Order of two Bloch levels at X in a tetragonal lattice with space group P4̄m2

A particle in the infinite continuum has H = −∇² + V, with

V = −0.6 C₁ − 0.6 C₂ + 0.8 C₃
C₁ = cos x + cos y
C₂ = cos x sin z − cos y sin z
C₃ = cos x cos y cos z

The coordinates are the phases bᵢ·r of the cell's reciprocal basis, so ∇² = ∂x² + ∂y² + 0.75∂z², with energies in units of ħ²b₁²/2m. Reciprocal vectors G = (h, j, l) have integer entries, and |G|² = h² + j² + 0.75l².

At Bloch vector k = (1/2, 0, 0), sector A is even under (x, y, z) → (x, −y, z), and odd under (−x, y, z). Sector B is even under (−x, y, z) and (−x, −y, z). Bound their lowest levels, E_A and E_B, and Δ = E_B − E_A.

Bounds are rounded outwards (lower ones down, upper ones up), and each term in a sum's upper bound is rounded up. Percentages, and bounds on Δ for this V, come from the printed numbers.

Term by term V ≥ −(0.6×2 + 0.6×2 + 0.8×1) = −3.2, and subdividing the cell proves V ≥ v = −2.01.

Sector A has symmetrized waves of kinetic energy 0.25, 1, 1, …, of which eight are needed.

function | kinetic energy t | mean square
f₁ = sin(x/2) | 0.25 | 1/2
f₂ = sin(x/2) sin z | 1 | 1/4
f₃ = sin(x/2) cos y | 1.25 | 1/4
f₄ = sin(x/2) cos y sin z | 2 | 1/8
f₅ = sin(x/2) cos y cos z | 2 | 1/8
f₆ = sin(3x/2) | 2.25 | 1/2
f₇ = sin(3x/2) sin z | 3 | 1/4
f₈ = sin(3x/2) cos y cos z | 4 | 1/8

C₁f₁ = −(1/2) f₁ + f₃ + (1/2) f₆
C₂f₁ = −(1/2) f₂ − f₄ + (1/2) f₇
C₃f₁ = −(1/2) f₅ + (1/2) f₈
Vf₁ = 0.3 f₁ + 0.3 f₂ − 0.6 f₃ + 0.6 f₄ − 0.4 f₅ − 0.3 f₆ − 0.3 f₇ + 0.4 f₈

So f₁ has energy θ = 0.25 + 0.3 = 0.55, and squared couplings (after normalization) w₂ = 0.3²/2 = 0.045, w₃ = 0.6²/2 = 0.18, w₄ = 0.6²/4 = 0.09, w₅ = 0.4²/4 = 0.04, w₆ = 0.3² = 0.09, w₇ = 0.3²/2 = 0.045 and w₈ = 0.4²/4 = 0.04. W = V − v is nonnegative with mean 2.31 in f₁, so Cauchy–Schwarz gives W ≥ |Wf₁⟩⟨Wf₁|/⟨f₁, Wf₁⟩ (Aronszajn). This rank-one term lifts the lowest level of −∇² + v from −1.76 to at least E, for any E between that and the next level, −1.01, at which Σ w/(t + v − E) ≤ 2.31²/(E + 1.76) − 2.31. At E = −1.03 the left side is 0.045/0.02 + 0.18/0.27 + 0.13/1.02 + 0.09/1.27 + 0.045/2.02 + 0.04/3.02 ≤ 2.250 + 0.667 + 0.128 + 0.071 + 0.023 + 0.014 = 3.153 and the right is at least 4.999, so E_A ≥ −1.03. V averages 0.3 in f₃, so f₁ + u f₃ has energy (0.55 − 0.6 u + 0.775 u²)/(1 + 0.5 u²), and u = 0.52 gives E_A ≤ 0.40.

Sector B starts at t = 0.25, 1, 1, …, of which eight are needed.

function | t | mean square
g₁ = cos(x/2) | 0.25 | 1/2
g₂ = cos(x/2) sin z | 1 | 1/4
g₃ = cos(x/2) cos y | 1.25 | 1/4
g₄ = cos(x/2) cos y cos z | 2 | 1/8
g₅ = cos(x/2) cos y sin z | 2 | 1/8
g₆ = cos(3x/2) | 2.25 | 1/2
g₇ = cos(3x/2) sin z | 3 | 1/4
g₈ = cos(3x/2) cos y cos z | 4 | 1/8

C₁g₁ = (1/2) g₁ + g₃ + (1/2) g₆
C₂g₁ = (1/2) g₂ − g₅ + (1/2) g₇
C₃g₁ = (1/2) g₄ + (1/2) g₈
Vg₁ = −0.3 g₁ − 0.3 g₂ − 0.6 g₃ + 0.4 g₄ + 0.6 g₅ − 0.3 g₆ − 0.3 g₇ + 0.4 g₈

Here θ = 0.25 − 0.3 = −0.05, and w₂ = 0.3²/2 = 0.045, w₃ = 0.6²/2 = 0.18, w₄ = 0.4²/4 = 0.04, w₅ = 0.6²/4 = 0.09, w₆ = 0.3² = 0.09, w₇ = 0.3²/2 = 0.045 and w₈ = 0.4²/4 = 0.04. Now W has mean 1.71, and E = −1.05 lies between −1.76 and −1.01. The sum is 0.045/0.04 + 0.18/0.29 + 0.13/1.04 + 0.09/1.29 + 0.045/2.04 + 0.04/3.04 ≤ 1.125 + 0.621 + 0.125 + 0.070 + 0.023 + 0.014 = 1.978, against 1.71²/0.71 − 1.71 ≥ 2.408, so E_B ≥ −1.05. V averages −0.3 in g₃, so g₁ + u g₃ has energy (−0.05 − 0.6 u + 0.475 u²)/(1 + 0.5 u²), and u = 0.52 gives E_B ≤ −0.20.

So far −1.45 ≤ Δ ≤ 0.83, which leaves the order open. Now let P project on a sector's n functions of least kinetic energy, listed above or not. Ritz's upper bound ignores the rest. Schur's lower bound keeps the couplings to them, but lowers V to −2.01 among them. Aronszajn's lowers W = V + 2.01 ≥ 0 to WP(PWP)⁻¹PW, and also bounds the second level, which Temple's inequality needs.

sector | n | Ritz (upper) | Schur | Aronszajn | Temple | (upper − best lower)/splitting | time
A | 1 | 0.55 | −1.07 | −1.03 | no bound | 335% | 5 ms
A | 3 | 0.50 | −1.00 | −0.84 | no bound | 284% | 5 ms
A | 7 | 0.155 | 0.085 | 0.091 | −0.078 | 14% | 5 ms
A | 17 | 0.131 | 0.114 | 0.115 | 0.071 | 3.4% | 6 ms
A | 38 | 0.12112 | 0.12075 | 0.12076 | 0.11797 | 0.076% | 9 ms
A | 88 | 0.1208272 | 0.1208259 | 0.1208259 | 0.1208067 | 0.00028% | 23 ms
B | 1 | −0.05 | −1.13 | −1.05 | no bound | 212% | 3 ms
B | 3 | −0.10 | −1.06 | −0.89 | no bound | 167% | 4 ms
B | 7 | −0.303 | −0.400 | −0.387 | −0.650 | 18% | 3 ms
B | 17 | −0.3452 | −0.3537 | −0.3531 | −0.3989 | 1.7% | 4 ms
B | 38 | −0.35094 | −0.35121 | −0.35120 | −0.35426 | 0.055% | 6 ms
B | 88 | −0.3511545 | −0.3511559 | −0.3511559 | −0.3511850 | 0.00030% | 17 ms

Hence −0.4719831 ≤ Δ ≤ −0.4719804, and B is lower. Among all the levels at this k (uncertified), E_A is band 2 and E_B is band 1.

First-order perturbation theory gives Δ = −0.6. Second order gives 0.55 − 0.045/0.75 − 0.18/1 − 0.13/1.75 − 0.09/2 − 0.045/2.75 − 0.04/3.75 ≈ 0.164 for A, which is provably too high, by about 9.1% of |Δ|. For B it gives −0.05 − 0.045/0.75 − 0.18/1 − 0.13/1.75 − 0.09/2 − 0.045/2.75 − 0.04/3.75 ≈ −0.436, which is provably too low, by about 18% of |Δ|.

By Hellmann–Feynman, ⟨C⟩ is a level's slope in that term's amplitude. The means in the converged states are uncertified, and the last column is proved.

term | mean in f₁ | in state A | in g₁ | in state B | Δ without the term
C₁ | −1/2 | 0.15 | 1/2 | 1.07 | [−0.000001, 0.000001]
C₂ | 0 | 0.59 | 0 | 0.15 | [−0.618, −0.617]
C₃ | 0 | −0.08 | 0 | −0.14 | [−0.448, −0.447]